Closed walks for free fermions on an infinite decorated chain of four sites per cell

Each site has one fermion mode, and the number of particles is free. H is the sum of h over all shifts of the site numbers by multiples of 4. Enclose the ground-state energy per cell, e₀, for
  (a) h = (−c₁†c₃ − c₁†c₄ − c₂†c₄ − c₃†c₈ + c₄†c₆ + h.c.) + 2c₃†c₃
  (b) h = (−c₁†c₃ − c₁†c₄ − c₂†c₄ − c₃†c₈ − c₄†c₆ + h.c.)
  (c) h = (−c₁†c₃ − 2c₁†c₄ − 2c₂†c₄ − 2c₃†c₈ − c₄†c₆ + h.c.)

Bounds, including intermediate ones, are rounded outwards (lower ones down, upper ones up). Percentages come from the rounded numbers as printed.

(a) Let T be the one-particle matrix, with traces per cell. Filling its negative levels gives e₀ = (tr T − S)/2, with S = tr |T|. S is bounded through the traces of powers of T, which are sums over closed walks. Here tr T = 2. Applied to each site's unit vector, T, T² and T³ give the nonzero amplitudes (with × marking repeats)
  site 1: {−1 ×2}, {−2, −1, 1 ×3, 2}, {−7, −5, −1 ×3, 1 ×2, 2 ×2, 3}
  site 2: {−1, 1}, {−1 ×4, 1 ×2, 2}, {−5, −2, −1 ×3, 1 ×2, 3, 5}
  site 3: {−1 ×2, 2}, {−2 ×2, −1, 1 ×3, 6}, {−9, −7, −2, −1 ×3, 1, 2, 3 ×2, 16}
  site 4: {−1 ×3, 1}, {−2, −1 ×2, 1 ×2, 4}, {−9, −5 ×2, −1 ×3, 1 ×3, 2, 3 ×2, 5}
Their squared norms add up to tr T² = 2 + 2 + 6 + 4 = 14, tr T⁴ = 12 + 10 + 48 + 24 = 94 and tr T⁶ = 96 + 68 + 416 + 184 = 764. By Hölder's inequality, √((tr T²)³/tr T⁴) ≤ S ≤ √(n tr T²) for n sites. That is √(14³/94) ≤ S ≤ √(4·14), or 5.4029 ≤ S ≤ 7.4834.

By the rows' sums of absolute values, every level has a size x between 0 and 4. Sum over the levels a polynomial that is nonnegative there, and whose only odd power is x:
  (2x − 3)²(4 − x)(x + 7) = −4x⁴ + 139x² − 363x + 252, so S ≤ (−4·94 + 139·14 + 252·4)/363 = 2578/363 ≤ 7.1020
  (x² − 4x + 3)²(x² + 8x + 19) = x⁶ − 23x⁴ + 235x² − 384x + 171, so S ≤ (764 − 23·94 + 235·14 + 171·4)/384 = 161/24 ≤ 6.7084
  x(2x − 5)²(4 − x)(36x² + 324x + 845) = −144x⁶ + 4504x⁴ − 56325x² + 84500x, so S ≥ (144·764 − 4504·94 + 56325·14)/84500 ≥ 5.6235
Finally, e₀ = (2 − S)/2.

Hence −2.3542 ≤ e₀ ≤ −1.8117, a gap of 19% of the upper bound's depth below the spectrum's mean (at 1). A grid of wavevectors gives −2.161 (uncertified).

(b) Here tr T = 0. Applied to each site's unit vector, T, T² and T³ give the nonzero amplitudes
  site 1 (and 3, in another order): {−1 ×2}, {1 ×4, 2}, {−5, −3, −1 ×6}
  site 2: {−1 ×2}, {1 ×6, 2}, {−5 ×2, −1 ×6}
  site 4: {−1 ×4}, {1 ×4, 4}, {−5 ×4, −1 ×8}
So tr T² = 2·2 + 2 + 4 = 10, tr T⁴ = 2·8 + 10 + 20 = 46 and tr T⁶ = 2·40 + 56 + 108 = 244. By Hölder's inequality, √(10³/46) ≤ S ≤ √(4·10), or 4.6625 ≤ S ≤ 6.3246.

Now x ≤ 4:
  (2x − 3)²(4 − x)(x + 7) = −4x⁴ + 139x² − 363x + 252, so S ≤ (−4·46 + 139·10 + 252·4)/363 = 738/121 ≤ 6.0992
  (2x² − 7x + 5)²(4x² + 28x + 59) = 16x⁶ − 272x⁴ + 2211x² − 3430x + 1475, so S ≤ (16·244 − 272·46 + 2211·10 + 1475·4)/3430 = 9701/1715 ≤ 5.6566
  x(x − 2)²(4 − x)(x² + 8x + 18) = −x⁶ + 26x⁴ − 232x² + 288x, so S ≥ (244 − 26·46 + 232·10)/288 = 19/4 = 4.75
Finally, e₀ = −S/2.

Hence −2.8283 ≤ e₀ ≤ −2.375, a gap of 19% of the upper bound's depth below the spectrum's mean (at 0). A grid of wavevectors gives −2.733.

(c) Here tr T = 0. Applied to each site's unit vector, T, T² and T³ give the nonzero amplitudes
  site 1 (and 3): {−2, −1}, {2 ×2, 4 ×2, 5}, {−28, −9, −4 ×5, −2}
  site 2: {−2, −1}, {2 ×4, 4 ×2, 5}, {−28, −17, −4 ×3, −2 ×3}
  site 4: {−2 ×3, −1}, {2 ×4, 13}, {−28 ×3, −17, −4 ×7, −2}
So tr T² = 2·5 + 5 + 13 = 28, tr T⁴ = 2·65 + 73 + 185 = 388 and tr T⁶ = 2·949 + 1133 + 2757 = 5788. By Hölder's inequality, √(28³/388) ≤ S ≤ √(4·28), or 7.5217 ≤ S ≤ 10.5831.

Now x ≤ 7:
  (2x − 5)²(7 − x)(x + 12) = −4x⁴ + 411x² − 1805x + 2100, so S ≤ (−4·388 + 411·28 + 2100·4)/1805 ≤ 10.1696
  (x² − 5x + 4)²(x² + 10x + 29) = x⁶ − 38x⁴ + 573x² − 1000x + 464, so S ≤ (5788 − 38·388 + 573·28 + 464·4)/1000 = 8.944
Finally, e₀ = −S/2.

Hence −4.472 ≤ e₀ ≤ −3.7608, a gap of 19% of the upper bound's depth below the spectrum's mean (at 0). A grid of wavevectors gives −4.278.